Raising a lower bound with dressed operators: two empty orbitals and four lone pairs of thioformaldehyde with its C–S bond stretched to 3.30 Å

Thioformaldehyde (CH₂S, SMILES C=S), with its C–S bond stretched from 1.61 to 3.30 Å. It lies in the yz plane. We keep 8 electrons in 6 localized RHF/cc-pVDZ orbitals, and freeze the other 16. Filled in the mean field: 1 = s(S), 2 = sp(C), 3 = px(S), 4 = py(S). Empty: 5 = px(C), 6 = pz(S).

Let a_p and b_p remove an up and a down electron from orbital p, and E_pq = a_p†a_q + b_p†b_q. Then H = Σ h_pq E_pq + ½ Σ (pq|rs) (E_pq E_rs − δ_qr E_ps) is defined by these rounded integrals, with h_pq = h_qp and (pq|rs) = (qp|rs) = (rs|pq). Any others are set to zero. That can drop small repulsion integrals. With that and the rounding, this H is only a model of the active space. Energies are in millihartree.
h11 = −3446, h22 = −2177, h33 = −2864, h44 = −2865, h55 = −1822, h66 = −2879, h12 = −19, h16 = −71, h26 = −145, h35 = 27
(11|11) = 526, (11|22) = 192, (11|33) = 475, (11|44) = 476, (11|55) = 157, (11|66) = 470, (22|22) = 603, (22|33) = 186, (22|44) = 186, (22|55) = 521, (22|66) = 222, (33|33) = 471, (33|44) = 419, (33|55) = 154, (33|66) = 415, (44|44) = 472, (44|55) = 154, (44|66) = 415, (55|55) = 609, (55|66) = 181, (66|66) = 463
(12|12) = 2, (13|13) = 104, (14|14) = 104, (16|16) = 101, (25|25) = 62, (26|26) = 24, (34|34) = 26, (36|36) = 26, (46|46) = 26, (56|56) = 2
(11|12) = −2, (11|16) = −2, (11|26) = 45, (11|35) = −10, (22|12) = 3, (22|16) = 36, (22|26) = −75, (22|35) = 8, (33|26) = 38, (33|35) = −9, (44|26) = 38, (44|35) = −8, (55|16) = 25, (55|26) = −70, (55|35) = 9, (66|16) = 4, (66|26) = 40, (66|35) = −7
(12|16) = 15, (13|15) = −3, (13|25) = 4, (23|25) = 2, (23|36) = 4, (24|46) = 4, (25|56) = −11, (26|35) = −2

E₀ is the lowest energy of this finite-basis H for 8 electrons with total spin 0. ⟨H⟩ is linear in the moments γ_pq = ⟨E_pq⟩ and Γ(pq|rs) = ⟨E_pq E_rs⟩ − δ_qr γ_ps, the spin-free one- and two-electron reduced density matrices (RDMs). As H is real, we can take the state to be real, with γ_pq = γ_qp and Γ(pq|rs) = Γ(rs|pq) = Γ(qp|sr). Minimizing ⟨H⟩ over all values of the moments that meet a chosen set of necessary conditions is a semidefinite program, and gives a lower bound (the variational 2-RDM method, or bootstrap).

Our operators are the excitations E_pq, the triplet excitations M_pq = √6 b_p†a_q, the singlet pairs S_pq = b_q a_p + b_p a_q, the triplet pairs T_pq = √6 a_q a_p, the hole pairs S† and T†, and c_p = √2 a_p and c†. The square roots only clear fractions. Averaging a state over all directions of its spin leaves γ and Γ unchanged, so we always do so, for trial states too. Then γ and Γ determine the averages of our operators' products, through ⟨a_p†a_q⟩ = γ_pq/2, ⟨a_p†b_r†b_s a_q⟩ = [2Γ(pq|rs) + Γ(ps|rq)]/6 and ⟨a_p†a_r†a_s a_q⟩ = [Γ(pq|rs) − Γ(ps|rq)]/6, and the same with a and b exchanged.

The N-representability conditions that we impose are:
- Sum rules, two for the number of electrons and one for the total spin: Σ γ_pp = 8, Σ_r Γ(pq|rr) = 7γ_pq and Σ_r Γ(pr|rq) = −2γ_pq.
- The square O†O has ⟨O†O⟩ ≥ 0 for every real combination O of the operators in a chosen basis, so that their moment matrix ⟨A†B⟩ is positive semidefinite. It has a block for each type of operator, and the constant 1 counts as type E. Complete blocks give the P (S, T), Q (S†, T†) and G (E, M) conditions.

For a cubic operator O, the three-body terms cancel in the anticommutator {O†, O} = O†O + OO†, which we take as its square. So ⟨{O†, O}⟩ ≥ 0 is one more condition on the same moments (Erdahl). Cubic operators in the basis get blocks of their own, with entries ⟨{A†, B}⟩. The blocks Ec and Ma hold the products E_pq c_r (spin 1/2) and M_pq a_r (spin 3/2), and if complete they give the T2 condition. Sc and Ta hold S_pq c_r (spin 1/2) and T_pq a_r (spin 3/2), and give T1. Not all are independent, as S_pq c_r + S_qr c_p + S_rp c_q = 0.

This H is small enough to diagonalize, so we do that first. To make a trial state, we take the main kets of the exact lowest state, and optimize and round their amplitudes. This trial state, which we don't normalize, gives an upper bound. In its kets, pq creates the singlet pair a_p†b_q† + a_q†b_p†, and pp creates a_p†b_p†.
ψ = 500|11 26 33 45⟩ + 247|11 25 33 46⟩ + 229|11 22 33 45⟩ − 52|11 33 45 66⟩ − 9|16 22 33 45⟩ + 8|15 24 33 66⟩ − 7|22 33 45 66⟩ − 5|11 22 45 66⟩ + 4|14 22 33 56⟩ + 4|14 25 33 66⟩
Its energy is U ≈ −13443.224. The orbitals hold 2.00, 1.12, 2.00, 1.00, 1.00 and 0.88 electrons. By the gap we mean U minus the lower bound, and by a gain or loss a rise or fall of the lower bound. We also use E₀ to judge our progress and decide when to stop.

We start with every linear and quadratic operator in the basis. The bound is then −13445.367.

The solver's cost grows with the size of the moment matrix, so here we add dressed operators: fixed combinations of up to 8 terms, each of which takes only one row. To find candidates, we take the matrix that each cubic block would have if it were complete, as 1 − θ times its value at the minimizer plus θ times its value in ψ. We search it for small submatrices with a negative eigenvalue, and round the lowest eigenvectors of the most promising. There are three ways to use each: imposing only its own square, adding it to the basis as one operator, so that it can mix with the others in its block, and adding each of its terms separately. Each way includes the one before. At each step we try each candidate as one operator, and keep the one that gains most. Afterwards we compare the three ways for the winner and a random sample of the others. Choices are made before rounding, and ties or very near ties are broken arbitrarily. Gains, losses and computed bounds follow from the rounded gaps, so a very small gain or loss shows as zero. Moments, matrix entries, weights and other diagnostics are each rounded from unrounded values, so they can disagree in the last digits, or show as zero when small. Numbers are computed in floating point unless they are called proved. Proved bounds are rounded outwards, and the windows between them come from the printed numbers. By the minimizer we mean the optimal moments, taken near their analytic centre if they aren't unique.

If a square averages to −v at the minimizer, forcing it up to zero should raise the bound by about kv²/2, where k is its stiffness. A new operator often gains more than that, since it allows other squares too. One extra solve gives the stiffness of every square: 1/k = gᵀ(∇²Φ)⁻¹g, where g is the gradient of that average with respect to the independent moments, and Φ = −μ Σ log det is the interior-point solver's barrier, summed over the blocks and scalar inequalities, at the central path's point with μ = gap/200.

Step 1. The gap is 2.143. We try 14 candidates, and show 6.
The minimizer has Γ(44|44) = 0.73 (0.00 in ψ). For A = M44a5 and B = M65a6,
⟨{A†, A}⟩ = 3γ44 − 3Γ(44|44) − Γ(44|55) − 2Γ(45|54) = 0.00
⟨{A†, B}⟩ = Γ(44|66) + 2Γ(46|64) = −0.55, ⟨{B†, B}⟩ = 3γ66 − Γ(55|66) − 2Γ(56|65) − 3Γ(66|66) = 1.29
So O = A + 0.4B has ⟨{O†, O}⟩ = −0.23, against 0.30 in ψ.
θ | O | ⟨{O†, O}⟩ | in ψ | k | kv²/2 | gain from its square | as one operator | as separate terms
0 | E25c4 − 0.4 E24c5 | −0.18 | 0.44 | 3.1 | 0.050 | 0.036 | 0.036 | 0.044
0 | E52c6 − 0.4 E52c2 | −0.088 | 0.019 | 81 | 0.31 | 0.291 | 0.291 | 0.305
0 | M44a5 + 0.4 M65a6 | −0.23 | 0.30 | 4.4 | 0.12 | 0.068 | 0.068 | 0.085
0.7 | M64a5 + 0.9 M24a5 + 0.9 M42a5 − 0.8 M45a6 | −0.29 | 0.001 | 0.22 | 0.009 | 0.007 | 0.007 | 0.007
0 | S25c4 − 0.3 S24c5 − 0.3 S56c4 | −0.18 | 0.24 | 10 | 0.16 | 0.083 | 0.083 | 0.107
0 | S25c6 + 0.3 S22c5 | −0.083 | 0.043 | 80 | 0.28 | 0.224 | 0.224 | 0.369
We keep E52c6 − 0.4 E52c2.

The dual solution is a certificate: it writes ⟨H⟩ as the bound plus nonnegative terms, such as weighted squares. A term's slack is its value in ψ, so the slacks add up to the gap and show where the bound, or ψ, falls short. In a tight certificate, an operator's square can therefore have a large weight only if the operator nearly annihilates ψ. A certificate's split into squares isn't unique, so squares that we quote in different places can come from different splits.

Step 2. The gap is 1.852. We try 15 candidates, and show 5.
Slack in each block or other part of the certificate, leaving out any that rounds to zero: E 0.28, M 0.88, S 0.13, S† 0.38, T† 0.06, Ec 0.12.
Terms with most slack, taking at most one from each block: the square of M11 + 0.75 M16 − 0.54 M35 − 0.48 M26 + … with weight 3.7 has 0.61; the square of S11† + 0.33 S44† + 0.28 S33† + 0.24 S66† + … with weight 76 has 0.31.
The minimizer has Γ(33|55) = 1.22 (2.00 in ψ). For A = S55c3 and B = S22c5,
⟨{A†, A}⟩ = 8 − 4γ33 − 8γ55 + 4Γ(33|55) + 4Γ(55|55) = −0.09
⟨{A†, B}⟩ = −4Γ(23|25) = −0.12, ⟨{B†, B}⟩ = 8 − 8γ22 − 4γ55 + 4Γ(22|22) + 4Γ(22|55) = 0.55
So O = A + 0.2B has ⟨{O†, O}⟩ = −0.12, against 0.021 in ψ.
θ | O | ⟨{O†, O}⟩ | in ψ | k | kv²/2 | gain from its square | as one operator | as separate terms
0 | M62a5 − 0.5 M25a6 − 0.5 M62a3 − 0.4 M44a5 − 0.4 M63a6 + 0.3 M22a5 | −0.35 | 0.28 | 2.9 | 0.18 | 0.163 | 0.163 | 0.230
0.7 | M62a5 − 0.8 M25a6 + 0.5 M22a5 − 0.2 M23a6 − 0.2 M62a3 − 0.2 M63a6 − 0.1 M53a5 | −0.24 | 0.050 | 6.7 | 0.19 | 0.153 | 0.153 | 0.227
0 | S22c5 + 0.6 S55c3 − 0.5 S23c6 − 0.4 S22c3 − 0.4 S26c5 − 0.4 S66c5 | −0.46 | 0.15 | 3.5 | 0.37 | 0.280 | 0.280 | 0.601
0 | S22c5 − 0.5 S23c6 − 0.5 S26c5 − 0.5 S66c5 − 0.4 S22c3 | −0.38 | 0.10 | 8.4 | 0.61 | 0.480 | 0.480 | 0.583
0 | S55c3 + 0.2 S22c5 | −0.12 | 0.021 | 4.7 | 0.034 | 0.027 | 0.027 | 0.027
We keep S22c5 − 0.5 S23c6 − 0.5 S26c5 − 0.5 S66c5 − 0.4 S22c3. To see why S23c6 and S22c3 go together, note that S23c6|11 26 33 45⟩ = −0.5 S22c3|11 22 33 45⟩. These kets have amplitudes 500 and 229 in ψ, so they cancel in S23c6 + 1.1 S22c3. Its square averages to 0.30 in ψ, against 0.87 for S23c6 alone.

Step 3. The gap is 1.372. We try 13 candidates, and show 5.
Slack by part: E 0.24, M 0.17, S 0.16, S† 0.43, T† 0.04, Ec 0.14, Sc 0.19.
The minimizer has Γ(23|56) = 0.21 (0.00 in ψ; coefficient 0 in ⟨H⟩) and Γ(56|65) = 0.19 (0.42 in ψ; coefficient 2 in ⟨H⟩, counting every term with this moment). For A = E52c6, B = E32c2 and C = E56c2,
⟨{A†, A}⟩ = 2γ55 + Γ(22|66) + 2Γ(25|52) − Γ(55|66) = 0.036
⟨{A†, B}⟩ = −Γ(23|56) − Γ(26|53) = −0.03, ⟨{B†, B}⟩ = γ33 + Γ(22|22) − Γ(22|33) = 0.11
⟨{A†, C}⟩ = −γ55 − Γ(25|52) + Γ(26|62) − Γ(56|65) = 0.37, ⟨{B†, C}⟩ = Γ(23|56) = 0.21, ⟨{C†, C}⟩ = 2γ55 − Γ(22|55) + Γ(22|66) + 2Γ(56|65) = 2.14
So O = A + 0.4B − 0.2C has ⟨{O†, O}⟩ = −0.066, against 0.10 in ψ.
θ | O | ⟨{O†, O}⟩ | in ψ | k | kv²/2 | gain from its square | as one operator | as separate terms
0 | E22c6 + 0.7 E55c6 − 0.6 E33c6 − 0.6 E44c6 − 0.3 E23c3 − 0.3 E24c4 − 0.3 E62c6 + 0.2 E32c5 | −0.12 | 0.15 | 7.8 | 0.056 | 0.052 | 0.052 | 0.080
0 | E52c6 + 0.4 E32c2 − 0.2 E56c2 | −0.066 | 0.10 | 65 | 0.14 | 0.105 | 0.142 | 0.172
0 | E52c4 − 0.3 E56c4 + 0.1 E32c4 + 0.1 E54c2 | −0.076 | 0.10 | 34 | 0.10 | 0.047 | 0.047 | 0.053
0.7 | M44a5 + 0.9 M33a5 + 0.8 M25a6 − 0.8 M62a5 + 0.2 M23a6 | −0.12 | 0.027 | 1.1 | 0.008 | 0.006 | 0.006 | 0.040
0 | S55c3 − 0.9 S25c6 + 0.7 S56c2 + 0.6 S22c5 − 0.5 S66c3 − 0.5 S66c5 | −0.58 | 0.22 | 0.54 | 0.091 | 0.057 | 0.060 | 0.547
We keep E52c6 + 0.4 E32c2 − 0.2 E56c2.

Step 4. The gap is 1.230. We try 13 candidates, and show 5.
Terms with most slack: the square of E52c6 − 0.21 E52c2 + 0.19 E32c2 − 0.09 E56c2 with weight 6.0 has 0.26; the square of S11† + 0.36 S44† + 0.31 S33† + 0.25 S66† + … with weight 73 has 0.26; the square of S22c5 − 0.5 S23c6 − 0.5 S26c5 − 0.5 S66c5 + … with weight 1.9 has 0.20.
θ | O | ⟨{O†, O}⟩ | in ψ | k | kv²/2 | gain from its square | as one operator | as separate terms
0 | M44a5 + 0.9 M25a6 − 0.9 M62a5 − 0.7 M22a5 + 0.4 M23a6 + 0.4 M65a6 | −0.65 | 0.90 | 0.18 | 0.038 | 0.019 | 0.019 | 0.044
0.7 | M62a5 − 0.9 M25a6 − 0.7 M44a5 + 0.5 M22a5 − 0.5 M65a6 − 0.4 M33a5 − 0.2 M23a6 | −0.31 | 0.036 | 0.55 | 0.026 | 0.020 | 0.020 | 0.045
0 | M44a5 − 0.9 M62a5 + 0.7 M25a6 − 0.4 M22a5 + 0.1 M63a6 | −0.40 | 0.72 | 0.36 | 0.029 | 0.016 | 0.016 | 0.035
0 | S55c3 + 0.5 S22c5 + 0.4 S56c2 − 0.3 S25c6 − 0.3 S66c3 − 0.3 S66c5 | −0.27 | 0.037 | 1.2 | 0.044 | 0.033 | 0.033 | 0.409
0.7 | S55c3 + 0.3 S22c5 + 0.2 S56c2 − 0.2 S66c3 − 0.2 S66c5 − 0.1 S44c5 | −0.17 | 0.004 | 2.4 | 0.035 | 0.024 | 0.024 | 0.168
We keep S55c3 + 0.5 S22c5 + 0.4 S56c2 − 0.3 S25c6 − 0.3 S66c3 − 0.3 S66c5.

Step 5. The gap is 1.197. We try 16 candidates, and show 5.
The minimizer has Γ(23|56) = 0.16 (0.00 in ψ; coefficient 0 in ⟨H⟩) and γ22 = 1.141 (1.116 in ψ). For A = S25c6, B = S56c2 and C = S66c3,
⟨{A†, A}⟩ = 4 − 2γ22 − 2γ55 − 2γ66 + 2Γ(22|55) + Γ(22|66) + 2Γ(25|52) + Γ(55|66) = −0.003
⟨{A†, B}⟩ = −2 + γ22 + γ55 + γ66 − Γ(22|55) − Γ(25|52) + Γ(26|62) − Γ(55|66) − Γ(56|65) = 0.26, ⟨{B†, B}⟩ = 4 − 2γ22 − 2γ55 − 2γ66 + Γ(22|55) + Γ(22|66) + 2Γ(55|66) + 2Γ(56|65) = 2.23
⟨{A†, C}⟩ = −2Γ(23|56) − 2Γ(26|53) = −0.04, ⟨{B†, C}⟩ = 2Γ(23|56) = 0.32, ⟨{C†, C}⟩ = 8 − 4γ33 − 8γ66 + 4Γ(33|66) + 4Γ(66|66) = 0.70
So O = A − 0.1B + 0.1C has ⟨{O†, O}⟩ = −0.040, against 0.024 in ψ.
θ | O | ⟨{O†, O}⟩ | in ψ | k | kv²/2 | gain from its square | as one operator | as separate terms
0 | E25c4 + 0.6 E42c5 − 0.4 E24c5 + 0.4 E45c2 − 0.4 E64c5 + 0.2 E46c5 − 0.1 E65c4 | −0.21 | 0.33 | 0.59 | 0.013 | 0.008 | 0.008 | 0.019
0.7 | M44a5 + 0.8 M25a6 − 0.8 M62a5 + 0.7 M33a5 + 0.2 M23a6 | −0.13 | 0.027 | 1.2 | 0.010 | 0.010 | 0.010 | 0.032
0.7 | S55c3 − 0.7 S22c5 + 0.7 S66c5 − 0.6 S56c2 + 0.4 S66c3 | −0.24 | 0.026 | 0.77 | 0.022 | 0.018 | 0.049 | 0.376
0 | S25c6 − 0.1 S56c2 + 0.1 S66c3 | −0.040 | 0.024 | 100 | 0.080 | 0.091 | 0.138 | 0.220
0 | S56c2 + 0.9 S26c5 | −0.028 | 0.023 | 110 | 0.043 | 0.041 | 0.099 | 0.164
We keep S25c6 − 0.1 S56c2 + 0.1 S66c3.

Step 6. The gap is 1.059. We try 15 candidates, and show 6.
The minimizer has Γ(33|33) = 0.55 (2.00 in ψ) and γ22 = 1.135 (1.116 in ψ). For A = S22c6, B = S66c2, C = S33c2 and D = S44c2,
⟨{A†, A}⟩ = 8 − 8γ22 − 4γ66 + 4Γ(22|22) + 4Γ(22|66) = 0.02
⟨{A†, B}⟩ = 4γ26 − 4Γ(22|26) − 4Γ(26|66) = −0.065, ⟨{B†, B}⟩ = 8 − 4γ22 − 8γ66 + 4Γ(22|66) + 4Γ(66|66) = 0.02
⟨{A†, C}⟩ = −4Γ(23|63) = −0.20, ⟨{B†, C}⟩ = 4Γ(36|36) = −0.13, ⟨{C†, C}⟩ = 8 − 4γ22 − 8γ33 + 4Γ(22|33) + 4Γ(33|33) = 1.18
⟨{A†, D}⟩ = −4Γ(24|64) = −0.24, ⟨{B†, D}⟩ = 4Γ(46|46) = −0.15, ⟨{C†, D}⟩ = 4Γ(34|34) = 0.02, ⟨{D†, D}⟩ = 8 − 4γ22 − 8γ44 + 4Γ(22|44) + 4Γ(44|44) = 3.42
So O = A + 0.9B + 0.2C + 0.1D has ⟨{O†, O}⟩ = −0.20, against 0.16 in ψ.
θ | O | ⟨{O†, O}⟩ | in ψ | k | kv²/2 | gain from its square | as one operator | as separate terms
0.7 | E65c5 − 0.3 E25c5 − 0.05 E23c5 | −0.019 | 0.0022 | 560 | 0.10 | 0.074 | 0.074 | 0.074
0 | E52c6 − 0.2 E52c2 | −0.0068 | 0.0047 | 1500 | 0.035 | 0.027 | 0.030 | 0.030
0 | E65c5 − 0.1 E23c5 | −0.014 | 0.0088 | 190 | 0.019 | 0.011 | 0.011 | 0.032
0.7 | M44a5 − 0.8 M62a5 + 0.7 M25a6 + 0.6 M33a5 + 0.06 M63a6 | −0.15 | 0.030 | 1.7 | 0.019 | 0.019 | 0.019 | 0.033
0 | S22c6 + S66c2 | −0.095 | 0.0081 | 2.2 | 0.010 | 0.011 | 0.011 | 0.024
0 | S22c6 + 0.9 S66c2 + 0.2 S33c2 + 0.1 S44c2 | −0.20 | 0.16 | 2.8 | 0.056 | 0.059 | 0.059 | 0.133
We keep E65c5 − 0.3 E25c5 − 0.05 E23c5.

Step 7. The gap is 0.985. We try 15 candidates, and show 5.
The minimizer has Γ(33|66) = 1.10 (1.77 in ψ) and γ35 = 0.13 (0.00 in ψ; coefficient 54 in ⟨H⟩). For A = S66c5, B = S66c3, C = S22c5 and D = S56c2,
⟨{A†, A}⟩ = 8 − 4γ55 − 8γ66 + 4Γ(55|66) + 4Γ(66|66) = 0.60
⟨{A†, B}⟩ = −4γ35 + 4Γ(35|66) = −0.37, ⟨{B†, B}⟩ = 8 − 4γ33 − 8γ66 + 4Γ(33|66) + 4Γ(66|66) = 0.55
⟨{A†, C}⟩ = 4Γ(26|26) = −0.21, ⟨{B†, C}⟩ = 0, ⟨{C†, C}⟩ = 8 − 8γ22 − 4γ55 + 4Γ(22|22) + 4Γ(22|55) = 0.52
⟨{A†, D}⟩ = 2γ26 + 2Γ(25|56) − 2Γ(26|66) = 0.91, ⟨{B†, D}⟩ = 2Γ(23|56) = 0.16, ⟨{C†, D}⟩ = 2γ26 − 2Γ(22|26) − 2Γ(25|56) − 2Γ(26|55) = −0.94, ⟨{D†, D}⟩ = 4 − 2γ22 − 2γ55 − 2γ66 + Γ(22|55) + Γ(22|66) + 2Γ(55|66) + 2Γ(56|65) = 2.43
So O = A + 0.7B − 0.6C − 0.6D has ⟨{O†, O}⟩ = −0.24, against 0.053 in ψ.
θ | O | ⟨{O†, O}⟩ | in ψ | k | kv²/2 | gain from its square | as one operator | as separate terms
0 | E52c2 + 0.8 E32c2 − 0.8 E56c6 − 0.4 E36c2 − 0.4 E56c2 | −0.058 | 0.10 | 28 | 0.047 | 0.029 | 0.032 | 0.108
0.7 | M44a5 + 0.9 M33a5 − 0.9 M62a5 + 0.8 M25a6 + 0.2 M23a6 | −0.14 | 0.023 | 1.4 | 0.014 | 0.011 | 0.011 | 0.024
0 | S66c5 + 0.7 S66c3 − 0.6 S22c5 − 0.6 S56c2 | −0.24 | 0.053 | 0.71 | 0.020 | 0.014 | 0.088 | 0.209
0.7 | S66c5 − 0.9 S22c5 − 0.7 S56c2 + 0.6 S66c3 | −0.24 | 0.027 | 1.1 | 0.032 | 0.021 | 0.100 | 0.209
0 | S66c2 + 0.9 S22c6 + 0.3 S33c2 | −0.19 | 0.38 | 1.5 | 0.027 | 0.022 | 0.022 | 0.048
We keep S66c5 − 0.9 S22c5 − 0.7 S56c2 + 0.6 S66c3.

Step 8. The gap is 0.885. We try 14 candidates, and show 5.
Slack by part: E 0.17, M 0.02, S 0.03, S† 0.29, T† 0.03, Ec 0.02, Sc 0.33.
Terms with most slack: the square of S11† + 0.39 S44† + 0.34 S33† − 0.21 S16† + … with weight 68 has 0.24; the square of S25c6 − 0.14 S56c2 + 0.13 S66c3 + 0.13 S22c5 + … with weight 7.5 has 0.23.
The minimizer has Γ(35|53) = 0.01 (−1.00 in ψ; coefficient 0 in ⟨H⟩) and γ33 = 1.45 (2.00 in ψ). For A = M65a6, B = M33a5 and C = M22a5,
⟨{A†, A}⟩ = 3γ66 − Γ(55|66) − 2Γ(56|65) − 3Γ(66|66) = 0.94
⟨{A†, B}⟩ = Γ(33|66) + 2Γ(36|63) = −0.49, ⟨{B†, B}⟩ = 3γ33 − 3Γ(33|33) − Γ(33|55) − 2Γ(35|53) = 0.21
⟨{A†, C}⟩ = Γ(22|66) + 2Γ(26|62) = 1.78, ⟨{B†, C}⟩ = −Γ(22|33) − 2Γ(23|32) = −0.72, ⟨{C†, C}⟩ = 3γ22 − 3Γ(22|22) − Γ(22|55) − 2Γ(25|52) = 3.44
So O = A + 0.9B − 0.3C has ⟨{O†, O}⟩ = −0.14, against 0.15 in ψ.
θ | O | ⟨{O†, O}⟩ | in ψ | k | kv²/2 | gain from its square | as one operator | as separate terms
0 | E52c6 + 0.4 E32c2 − 0.2 E36c2 − 0.06 E56c2 | −0.020 | 0.030 | 100 | 0.020 | 0.015 | 0.017 | 0.028
0 | M65a6 + 0.9 M33a5 − 0.3 M22a5 | −0.14 | 0.15 | 0.29 | 0.003 | 0.001 | 0.001 | 0.001
0.7 | M33a5 + 0.5 M44a5 + 0.5 M65a6 | −0.061 | 0.0003 | 1.0 | 0.002 | 0.000 | 0.000 | 0.001
0 | S22c6 + 0.1 S33c2 + 0.1 S44c2 | −0.049 | 0.041 | 23 | 0.028 | 0.027 | 0.027 | 0.031
0 | S25c6 + 0.06 S33c5 + 0.06 S44c5 | −0.010 | 0.013 | 520 | 0.026 | 0.028 | 0.160 | 0.165
We keep S25c6 + 0.06 S33c5 + 0.06 S44c5.

Step 9. The gap is 0.725. We try 13 candidates, and show 4.
The minimizer has Γ(23|56) = 0.261 (0.00 in ψ; coefficient 0 in ⟨H⟩), γ22 = 1.12, γ66 = 0.908, Γ(22|55) = 1.10, Γ(23|32) = −0.04, Γ(33|55) = 1.23, Γ(55|55) = 0.000 and Γ(55|66) = 0.898. For O = E65c5 − 0.1 E23c5,
⟨{O†, O}⟩ = [γ66 + Γ(55|55) − Γ(55|66)] + 0.01[2γ22 − Γ(22|55) + 2Γ(23|32) + Γ(33|55)] − 0.2Γ(23|56) = 0.0100 + 0.0229 − 0.0522 = −0.0193, against 0.0088 in ψ.
θ | O | ⟨{O†, O}⟩ | in ψ | k | kv²/2 | gain from its square | as one operator | as separate terms
0 | E65c5 − 0.1 E23c5 | −0.019 | 0.0088 | 290 | 0.052 | 0.030 | 0.043 | 0.044
0.7 | M11a6 − 0.2 M11a2 + 0.02 M12a6 − 0.02 M31a5 + 0.017 M61a6 + 0.01 M21a6 − 0.002 M51a5 | −0.00033 | 0.000052 | 63000 | 0.003 | 0.009 | 0.009 | 0.013
0.7 | M11a6 − 0.2 M11a2 + 0.02 M12a6 + 0.02 M21a6 + 0.02 M61a6 | −0.00020 | 0.000033 | 69000 | 0.001 | 0.003 | 0.003 | 0.004
0.7 | S55c2 − 0.7 S22c6 − 0.5 S55c6 + 0.1 S35c6 + 0.04 S12c6 | −0.091 | 0.010 | 6.6 | 0.027 | 0.020 | 0.020 | 0.027
We keep E65c5 − 0.1 E23c5.

Step 10. The gap is 0.682. We try 14 candidates, and show 5.
The minimizer has Γ(33|55) = 1.34 (2.00 in ψ) and Γ(35|53) = 0.19 (−1.00 in ψ; coefficient 0 in ⟨H⟩). For A = E25c3, B = E23c5 and C = E65c3,
⟨{A†, A}⟩ = 2γ22 − Γ(22|33) + 2Γ(25|52) + Γ(33|55) = 0.087
⟨{A†, B}⟩ = −γ22 − Γ(23|32) − Γ(25|52) + Γ(35|53) = 0.42, ⟨{B†, B}⟩ = 2γ22 − Γ(22|55) + 2Γ(23|32) + Γ(33|55) = 1.72
⟨{A†, C}⟩ = 2γ26 + 2Γ(25|56) − Γ(26|33) = 0.35, ⟨{B†, C}⟩ = −γ26 − Γ(23|36) − Γ(25|56) = −0.09, ⟨{C†, C}⟩ = 2γ66 + Γ(33|55) − Γ(33|66) + 2Γ(56|65) = 2.64
So O = A − 0.2B − 0.1C has ⟨{O†, O}⟩ = −0.059, against 0.041 in ψ.
θ | O | ⟨{O†, O}⟩ | in ψ | k | kv²/2 | gain from its square | as one operator | as separate terms
0 | E25c3 − 0.2 E23c5 − 0.1 E65c3 | −0.059 | 0.041 | 2.8 | 0.005 | 0.002 | 0.016 | 0.047
0.7 | E25c3 + 0.9 E25c5 − 0.1 E23c5 − 0.1 E65c3 | −0.083 | 0.015 | 6.1 | 0.021 | 0.010 | 0.023 | 0.047
0 | E25c5 + 0.6 E25c3 | −0.020 | 0.0046 | 52 | 0.010 | 0.008 | 0.034 | 0.042
0.7 | S22c6 + 0.6 S66c2 + 0.04 S26c1 | −0.033 | 0.0018 | 16 | 0.009 | 0.008 | 0.008 | 0.015
0 | S22c5 − 0.7 S22c3 + 0.6 S56c2 − 0.6 S66c5 + 0.4 S26c3 | −0.042 | 0.034 | 12 | 0.011 | 0.011 | 0.034 | 0.091
We keep S22c5 − 0.7 S22c3 + 0.6 S56c2 − 0.6 S66c5 + 0.4 S26c3. Note that S22c3|11 22 33 45⟩ = S26c3|11 26 33 45⟩. These kets have amplitudes 229 and 500 in ψ, so they cancel in S22c3 − 0.46 S26c3. Its square averages to 0.065 in ψ, against 1.0 for S22c3 alone.

Step 11. The gap is 0.648. We try 13 candidates, and show 5.
Slack by part: E 0.18, M 0.05, S 0.01, S† 0.13, T† 0.03, Ec 0.03, Sc 0.22.
Terms with most slack: the square of S25c6 − 0.09 S56c2 + 0.07 S66c3 + 0.05 S55c3 + … with weight 17 has 0.14; the square of E22 + 0.9 E55 − 0.3 E26 − 2.5 + … with weight 304 has 0.09; the square of S11† − 0.33 S16† + 0.28 S44† + 0.26 S33† + … with weight 106 has 0.09.
The minimizer has Γ(22|33) = 1.59 (2.23 in ψ) and Γ(33|55) = 1.40 (2.00 in ψ). For A = S25c3, B = S23c5 and C = S56c3,
⟨{A†, A}⟩ = 4 − 2γ22 − 2γ33 − 2γ55 + Γ(22|33) + 2Γ(22|55) + 2Γ(25|52) + Γ(33|55) = 0.17
⟨{A†, B}⟩ = −2 + γ22 + γ33 + γ55 − Γ(22|33) − Γ(22|55) − Γ(23|32) − Γ(25|52) + Γ(35|53) = 0.43, ⟨{B†, B}⟩ = 4 − 2γ22 − 2γ33 − 2γ55 + 2Γ(22|33) + Γ(22|55) + 2Γ(23|32) + Γ(33|55) = 1.65
⟨{A†, C}⟩ = −2γ26 + 2Γ(25|56) + Γ(26|33) + 2Γ(26|55) = 0.57, ⟨{B†, C}⟩ = γ26 − Γ(23|36) − Γ(25|56) − Γ(26|33) − Γ(26|55) = −0.21, ⟨{C†, C}⟩ = 4 − 2γ33 − 2γ55 − 2γ66 + Γ(33|55) + Γ(33|66) + 2Γ(55|66) + 2Γ(56|65) = 2.58
So O = A − 0.3B − 0.2C has ⟨{O†, O}⟩ = −0.090, against 0.16 in ψ.
θ | O | ⟨{O†, O}⟩ | in ψ | k | kv²/2 | gain from its square | as one operator | as separate terms
0 | E25c3 − 0.3 E23c5 + 0.3 E65c5 − 0.1 E65c3 | −0.13 | 0.085 | 2.0 | 0.017 | 0.010 | 0.020 | 0.066
0.7 | E25c3 + 0.6 E25c5 + 0.5 E65c5 − 0.1 E23c5 − 0.1 E65c3 | −0.092 | 0.015 | 13 | 0.055 | 0.030 | 0.037 | 0.066
0.7 | E25c3 + 0.7 E25c5 − 0.1 E23c5 − 0.1 E65c3 | −0.079 | 0.015 | 11 | 0.034 | 0.021 | 0.034 | 0.066
0 | M55a6 − 0.5 M22a6 + 0.5 M33a6 + 0.4 M62a6 | −0.26 | 0.37 | 0.38 | 0.013 | 0.008 | 0.008 | 0.009
0 | S25c3 − 0.3 S23c5 − 0.2 S56c3 | −0.090 | 0.16 | 2.2 | 0.009 | 0.007 | 0.007 | 0.011
We keep E25c3 + 0.6 E25c5 + 0.5 E65c5 − 0.1 E23c5 − 0.1 E65c3.

With 11 dressed operators, the bound is −13443.835 and the gap is 0.611. We stop here to keep the program small. The operators' squares alone would leave a gap of 0.954, and their separate terms (21 operators) would leave 0.510.
For comparison, a greedy search with up to 11 plain operators picks these, with the gap after each: S22c5 and S25c6 → 1.774; S26c5, S66c3 and S66c5 → 1.252; S23c6 → 1.052; S22c3 → 0.871; S44c5 → 0.808; S33c5 → 0.692; S22c6 and S66c2 → 0.597.

Completing every cubic block would leave a gap of 0.047.

The sum-of-squares certificate for the conditions that we chose, rounded to rational numbers and verified in exact arithmetic, proves E₀ ≥ −13443.835. These are some of its main squares:
weight | operator | slack
306 | E22 + 0.88 E55 − 0.29 E26 − 2.47 + … | 0.09
109 | S11† + 0.24 S33† + 0.24 S44† + 0.23 S66† + … | 0.07
55 | S55 + 0.16 S22 − 0.09 S26 − 0.03 S66 + … | 0.01
11 | S46† + 0.32 S24† | 0.02
6.4 | S22† + 0.86 S66† + 0.4 S55† + 0.39 S26† + … | 0.0001
18 | S25c6 − 0.12 S56c2 + 0.1 S66c5 − 0.09 S22c5 + … | 0.14
Since S11† puts an electron into the nearly full s(S), it nearly annihilates ψ, and its square averages to only 0.0005 there.
Note that S66†|11 22 33 45⟩ = −S26†|11 26 33 45⟩. These kets have amplitudes 229 and 500 in ψ, so they cancel in S66† + 0.46 S26†. Its square averages to 0.029 in ψ, against 0.49 for S66† alone.

With the trial state, we have proved −13443.835 ≤ E₀ ≤ −13443.223, a window of 0.612. Our earlier diagonalization gave E₀ ≈ −13443.249, so the lower bound is off by 0.586 and the upper by 0.026.